Lehmann's bounds on two ¹Σ⁺ levels of LiHe₂⁵⁺ (line, R = 0.6 bohr)

Two electrons move in the continuum around fixed nuclei: Li, He(1) and He(2) lie on a line in that order, with spacing R, where R = 0.6. In atomic units Ĥ = h₁ + h₂ + 1/r₁₂, with h = −∇²/2 − 3/r_Li − 2/r_He(1) − 2/r_He(2). Energies omit the nuclear repulsion, 4/0.6 + 6/0.6 + 6/1.2 ≈ 21.667. The point group is C∞v, of whose rotations about the z axis only multiples of 45° are used to sort the states. In the sector ¹Σ⁺ (totally symmetric), the levels are E₀ ≤ E₁ ≤ …, with each multiplet counted once. Enclose the lowest few together.

Energy bounds are rounded outwards (lower ones and ρ down, upper ones up), and certified gaps are rounded up. The height above E₀ and its percentage come from the printed bounds.

The states of h below −1.17 are counted by the eigenvalues above 1 of its Birman–Schwinger kernel. Expanding that in 1950 Sturmians, with a bound on the rest, shows that eigenvalue number 31 is at most 0.969, so there are only 30: 10×σ + 6×π + 3×δ + φ. Gaussian orbitals |i⟩ approximate those, and 3×σ + 2×π more allow for correlation. Bounds on their residuals prove h ≥ Σ eᵢ|i⟩⟨i| − 1.17(1 − P), where P projects on all 37. These are the main ones used below, with their radius about the centre of charge, their mean inverse distance from each kind of centre (which shows where they sit) and their e:

orbital | √⟨r²⟩ | ⟨1/r_Li⟩ | ⟨1/r_He(1)⟩ | ⟨1/r_He(2)⟩ | e
1σ | 0.579 | 2.55 | 2.41 | 1.28 | −10.245
2σ | 0.799 | 1.84 | 1.70 | 2.02 | −7.155
3σ | 1.31 | 1.05 | 1.38 | 1.10 | −4.042
4σ | 1.4 | 1.07 | 0.91 | 1.01 | −3.322
5σ | 1.9 | 0.75 | 0.71 | 0.75 | −2.806
6σ | 2.7 | 0.52 | 0.63 | 0.53 | −2.032

Without repulsion a configuration has its bare energy, the sum of its e. A state with an electron outside P is only known to lie above −10.245 − 1.17 = −11.415, a ceiling on every bound from these orbitals. Bazley's projection restores part of the repulsion: by Cauchy–Schwarz, 1/r₁₂ is at least the operator that is (Q r₁₂ Q)⁻¹ on a set Q of configurations and 0 elsewhere, so that replacement lowers every level.

Alone in Q, a configuration is lifted by 1/⟨r₁₂⟩, which is less than its true ⟨1/r₁₂⟩, while the others stay at their bare energies. The lowest few are:

sector | configuration | bare | ⟨r₁₂⟩ | bare + 1/⟨r₁₂⟩ | ⟨1/r₁₂⟩
¹Σ⁺ | (1σ)² | −10.245 − 10.245 = −20.490 | 0.7097 | −19.08 | 1.87
¹Σ⁺ | 1σ 2σ | −10.245 − 7.155 = −17.400 | 0.7625 | −16.09 | 1.80
¹Σ⁺ | (2σ)² | −7.155 − 7.155 = −14.310 | 0.9931 | −13.30 | 1.44
¹Σ⁺ | 1σ 3σ | −10.245 − 4.042 = −14.287 | 1.283 | −13.51 | 1.18
¹Σ⁺ | 1σ 4σ | −10.245 − 3.322 = −13.567 | 1.405 | −12.86 | 0.960
¹Σ⁺ | 1σ 5σ | −10.245 − 2.806 = −13.051 | 1.850 | −12.51 | 0.713
¹Σ⁺ | 1σ 6σ | −10.245 − 2.032 = −12.277 | 2.554 | −11.89 | 0.559

That projection supplies a ρ ≤ Eₙ. Take the lowest n Ritz functions ψ of K correlated Gaussians, with upper bounds λ and residuals r = (Ĥ − λ)ψ. If their matrix of (Ĥ − x)(Ĥ − ρ) has k negative eigenvalues, then at least k levels lie between x and ρ, so Eₙ₋ₖ > x. That is Lehmann's bound. Even with half its kinetic energy, h is certified to stay above −14.9. So with T the electrons' kinetic energy and any s > 0, Ĥ + c ≥ (T + s)/2 for c = 29.8 + s/2. Dividing the product by Ĥ + c gives a weighted bound, in which (ρ + c)μ takes the place of ‖r‖² when x is near λ, for a certified μ ≥ 2⟨r|(T + s)⁻¹|r⟩. For comparison, "one by one" estimates the gap from applying that to single functions from the top down, each taking as its ρ the better of the result for the level above and Bazley's bound on it.

¹Σ⁺ has 13·14/2 (σ⊗σ) + 8·9/2 (π⊗π) + 3·4/2 (δ⊗δ) + 1·2/2 (φ⊗φ) = 134 configurations. With Q made from the lowest orbitals:

orbitals | size of Q | E₀ ≥ | E₁ ≥ | E₂ ≥
1 | 1 | −19.082 | −17.400 | −14.310
2 | 3 | −19.030 | −16.060 | −14.287
4 | 4 | −19.017 | −16.059 | −14.287
5 | 7 | −18.978 | −16.047 | −13.567
7 | 16 | −18.965 | −15.988 | −13.461
13 | 22 | −18.960 | −15.982 | −13.459
18 | 47 | −18.949 | −15.972 | −13.431
30 | 83 | −18.941 | −15.961 | −13.418
33 | 101 | −18.926 | −15.915 | −13.414
37 | 134 | −18.839 | −15.844 | −13.323

Take n = 2, ρ = −13.323, s = 5 and c = 32.3. In brackets is each Ritz value's gap to its weighted lower bound, with both rounded outwards:

K | λ₀ | λ₁ | seconds
8 | −18.575 (1.148) | −15.513 (2.621) | 0.5
16 | −18.683 (0.381) | −15.652 (0.948) | 1.0
32 | −18.721 (0.070) | −15.697 (0.249) | 1.9
64 | −18.727 (0.012) | −15.708 (0.044) | 4.0
128 | −18.7289 (0.0014) | −15.7108 (0.0043) | 13
256 | −18.72906 (0.00013) | −15.71105 (0.00043) | 48

At K = 256, the certified gaps compare with the estimates from the matrix's diagonal alone:

level | ‖r‖²/(ρ − λ) | unweighted gap | μ(ρ + c)/(ρ − λ) | weighted gap | one by one
E₀ | 0.882/5.40606 ≈ 0.16 | 0.17 | 3.48×10⁻⁵·18.977/5.40606 ≈ 0.00012 | 0.00013 | 0.00019
E₁ | 0.882/2.38805 ≈ 0.37 | 0.37 | 5.31×10⁻⁵·18.977/2.38805 ≈ 0.00042 | 0.00043 | 0.00042

level | leading configurations (uncertified) | best enclosure | height above E₀
E₀ | (1σ)² 98% | [−18.72919, −18.72906] | —
E₁ | 1σ 2σ 97% | [−15.71148, −15.71105] | [3.01758, 3.01814] (±0.0093%)